Two strictly correlated electrons in a dome-shaped cloud with a Gaussian core

In continuous three-dimensional space, two electrons have a density ρ that is the sum of a part ∝ exp(−r²), holding 1.2, and a part ∝ (1 − r²/36)² for r < 6, holding 0.8. Pairs at distance d repel with w = exp(−d/2)/d. V is the least mean repulsion of any plan, a joint distribution of the two positions with density ρ.

Bounds on the repulsion are rounded outwards (lower ones down, upper ones up). Gaps come from the printed numbers.

The distance is at most r₁ + r₂, with equality on opposite sides of the centre. Its mean is therefore at most ∫rρ ≈ 1.2·1.128 + 0.8·3.28125 ≈ 3.979, and as w is falling and convex, V ≥ w(∫rρ) ≥ 0.0343. Convexity also makes it best to match small radii with large ones, since swapping partners brings two distances closer together whenever one pair has both larger radii. With N(r) the mean number within r, the optimal plan has N(r₁) = t and N(r₂) = 2 − t, for t uniform in (0, 1). The two radii meet at r = 1.51.

To bound its energy, cut t into K equal slices. Since w is convex, a pair's mean repulsion in a slice is at least w at its mean distance (Jensen), and at most the chord of w there, drawn across all distances that the positions' ranges allow (w at the least, if they are unbounded). For K = 5, with the chords from unrounded radii:
t | inner radius | outer radius | mean distance | repulsion ≥ | ≤
0 to 0.2 | 0 to 0.653 | 4.12 to ∞ | 0.476 + 4.68 | 0.0147 | 0.0310
0.2 to 0.4 | 0.653 to 0.875 | 3.32 to 4.12 | 0.768 + 3.71 | 0.0237 | 0.0255
0.4 to 0.6 | 0.875 to 1.07 | 2.51 to 3.32 | 0.9720 + 2.926 | 0.0365 | 0.0396
0.6 to 0.8 | 1.07 to 1.27 | 1.85 to 2.51 | 1.167 + 2.149 | 0.0574 | 0.0614
0.8 to 1 | 1.27 to 1.51 | 1.51 to 1.85 | 1.382 + 1.664 | 0.0715 | 0.0740

Averaging over the slices, with the last upper bound standing for V in gap/V:
K | V ≥ | V ≤ | gap/V | time
1 | 0.0343 | 0.3129 | 678% | <0.01 s
2 | 0.0396 | 0.0787 | 95% | <0.01 s
5 | 0.04076 | 0.04630 | 13% | 0.01 s
20 | 0.04104 | 0.04149 | 1.1% | 0.03 s
100 | 0.041061 | 0.041093 | 0.078% | 0.1 s
500 | 0.04106251 | 0.04106525 | 0.0067% | 0.7 s

The dual certificate is the Kantorovich potential u, with u′(r) = w′(r + f), where f is the partner's radius, and u(∞) = 0. Then u(r₁) + u(r₂) − w(d) is greatest on the plan, where it equals 0.1503, so V = ∫ρu − 0.1503. Uncertified values:
r | N(r) | f | w(r + f) | u(r) | u(f)
0.22 | 0.010 | 5.43 | 0.0105 | 0.1489 | 0.0119
0.39 | 0.050 | 4.95 | 0.0130 | 0.1475 | 0.0157
0.58 | 0.148 | 4.36 | 0.0171 | 0.1456 | 0.0218
0.77 | 0.300 | 3.713 | 0.0237 | 0.1428 | 0.0311
0.92 | 0.446 | 3.145 | 0.0322 | 0.1398 | 0.0427
1.1 | 0.633 | 2.379 | 0.0505 | 0.1342 | 0.0665
1.2 | 0.734 | 2.023 | 0.0619 | 0.1297 | 0.0825
1.4 | 0.917 | 1.628 | 0.0727 | 0.1184 | 0.1045
1.6 | 1.065 | 1.42 | 0.0731 | 0.1062 | 0.1171
2.1 | 1.291 | 1.175 | 0.0594 | 0.0787 | 0.1309
3.3 | 1.594 | 0.881 | 0.0296 | 0.0391 | 0.1407
4.3 | 1.840 | 0.598 | 0.0176 | 0.0226 | 0.1453